Anticommutation bounds for the Kitaev–Γ model on a ring of 9

With Pauli matrices X, Y, Z on 9 sites, H is the sum of
3XᵢXⱼ − YᵢZⱼ − ZᵢYⱼ on i–j = 3–4, 6–7, 8–9
3YᵢYⱼ − XᵢZⱼ − ZᵢXⱼ on i–j = 1–9, 2–3, 5–6
3ZᵢZⱼ − XᵢYⱼ − YᵢXⱼ on i–j = 1–2, 4–5, 7–8
Bound its lowest eigenvalue E₀.

Bounds, including those on the stars' eigenvalues, are rounded outwards (lower ones down, upper ones up). Percentages come from the printed bounds.

The 27 terms alone give E₀ ≥ −9×3 − 18×1 = −45. If strings P anticommute in pairs, (Σ cP)² = Σ c². Split H into such groups, and add up their minima:
  3X₃X₄ + 3Z₄Z₅ ≥ −√18
  −Y₃Z₄ − Z₂X₃ ≥ −√2
  −Z₃Y₄ − X₄Y₅ ≥ −√2
  3X₆X₇ + 3Y₅Y₆ ≥ −√18
  −Y₆Z₇ − X₅Z₆ ≥ −√2
  −Z₆Y₇ − X₇Y₈ ≥ −√2
  3X₈X₉ + 3Z₇Z₈ ≥ −√18
  −Y₈Z₉ − Y₇X₈ ≥ −√2
  −Z₈Y₉ − X₁Z₉ ≥ −√2
  3Y₁Y₉ + 3Z₁Z₂ ≥ −√18
  −Z₁X₉ − X₁Y₂ ≥ −√2
  3Y₂Y₃ − Y₁X₂ ≥ −√10
  −X₂Z₃ ≥ −1
  −Z₅X₆ − Y₄X₅ ≥ −√2
So E₀ ≥ −4×√18 − 8×√2 − √10 − 1 ≥ −32.447.

Halving some terms between two groups does better:
  1.5X₃X₄ + 1.5Y₂Y₃ ≥ −√4.5
  1.5X₃X₄ + 1.5Z₄Z₅ ≥ −√4.5
  −Y₃Z₄ − Y₄X₅ ≥ −√2
  −Z₃Y₄ − Z₂X₃ ≥ −√2
  1.5X₆X₇ + 1.5Y₅Y₆ ≥ −√4.5
  1.5X₆X₇ + 1.5Z₇Z₈ ≥ −√4.5
  −Y₆Z₇ − X₅Z₆ ≥ −√2
  −Z₆Y₇ − X₇Y₈ ≥ −√2
  1.5X₈X₉ + 1.5Y₁Y₉ ≥ −√4.5
  1.5X₈X₉ + 1.5Z₇Z₈ ≥ −√4.5
  −Y₈Z₉ − Y₇X₈ ≥ −√2
  −Z₈Y₉ − Z₁X₉ ≥ −√2
  1.5Y₁Y₉ + 1.5Z₁Z₂ ≥ −√4.5
  −X₁Z₉ − Y₁X₂ ≥ −√2
  1.5Y₂Y₃ + 1.5Z₁Z₂ ≥ −√4.5
  −X₂Z₃ − X₁Y₂ ≥ −√2
  1.5Y₅Y₆ + 1.5Z₄Z₅ ≥ −√4.5
  −Z₅X₆ − X₄Y₅ ≥ −√2
So E₀ ≥ −9×√4.5 − 9×√2 ≥ −31.820.

Or split H into stars, each with half of each of one site's bonds. Their lowest eigenvalues are at least −2.373 for {1…9}, so E₀ ≥ −21.357.

From above, take a stabilizer state with Z₁X₉ = Z₂X₃ = X₄Y₅ = Y₇X₈ = +1 and X₃X₄ = X₈X₉ = Y₅Y₆ = Z₁Z₂ = −1. The other 19 terms average 0, as each anticommutes with one of these (Y₃Z₄ with Z₂X₃, Z₃Y₄ with Z₂X₃, X₆X₇ with Y₅Y₆, Y₆Z₇ with Y₇X₈, Z₆Y₇ with Y₅Y₆, Y₈Z₉ with Z₁X₉, Z₈Y₉ with Z₁X₉, Y₁Y₉ with X₈X₉, …). So E₀ ≤ −4×3 − 4×1 = −16.

Diagonalization certifies −19.39825 ≤ E₀ ≤ −19.39824. Relative to that upper bound, the groups are 64% off, the stars 10% and the stabilizer state 18%. A moment bound minimizes ⟨H⟩ requiring only ⟨O†O⟩ ≥ 0, for O in the span of 1 and:
  the 27 single Paulis (180 moments after symmetry): E₀ ≥ −43.598, 125% off
  the 27 terms, knowing only which anticommute (Lovász): E₀ ≥ −31.322, 61% off
  the terms, with their true products (297 moments): E₀ ≥ −21.031, 8.4% off
  + all strings on a site or bond (1287 moments, 0.8 s): E₀ ≥ −20.464, 5.5% off
  + products of touching terms (3168 moments, 10 s): E₀ ≥ −19.720, 1.7% off

Uncertified means of each type of term:
term | Lovász | last relaxation | a ground state
XX | −0.696 | −0.624 | −0.605
YZ | 0.696 | 0.314 | 0.315
ZY | 0.696 | 0.014 | 0.030
YY | −0.696 | −0.624 | −0.605
XZ | 0.696 | −0.326 | −0.301
ZX | 0.696 | 0.654 | 0.646
ZZ | −0.696 | −0.653 | −0.633
XY | 0.696 | 0.258 | 0.254
YX | 0.696 | −0.040 | −0.008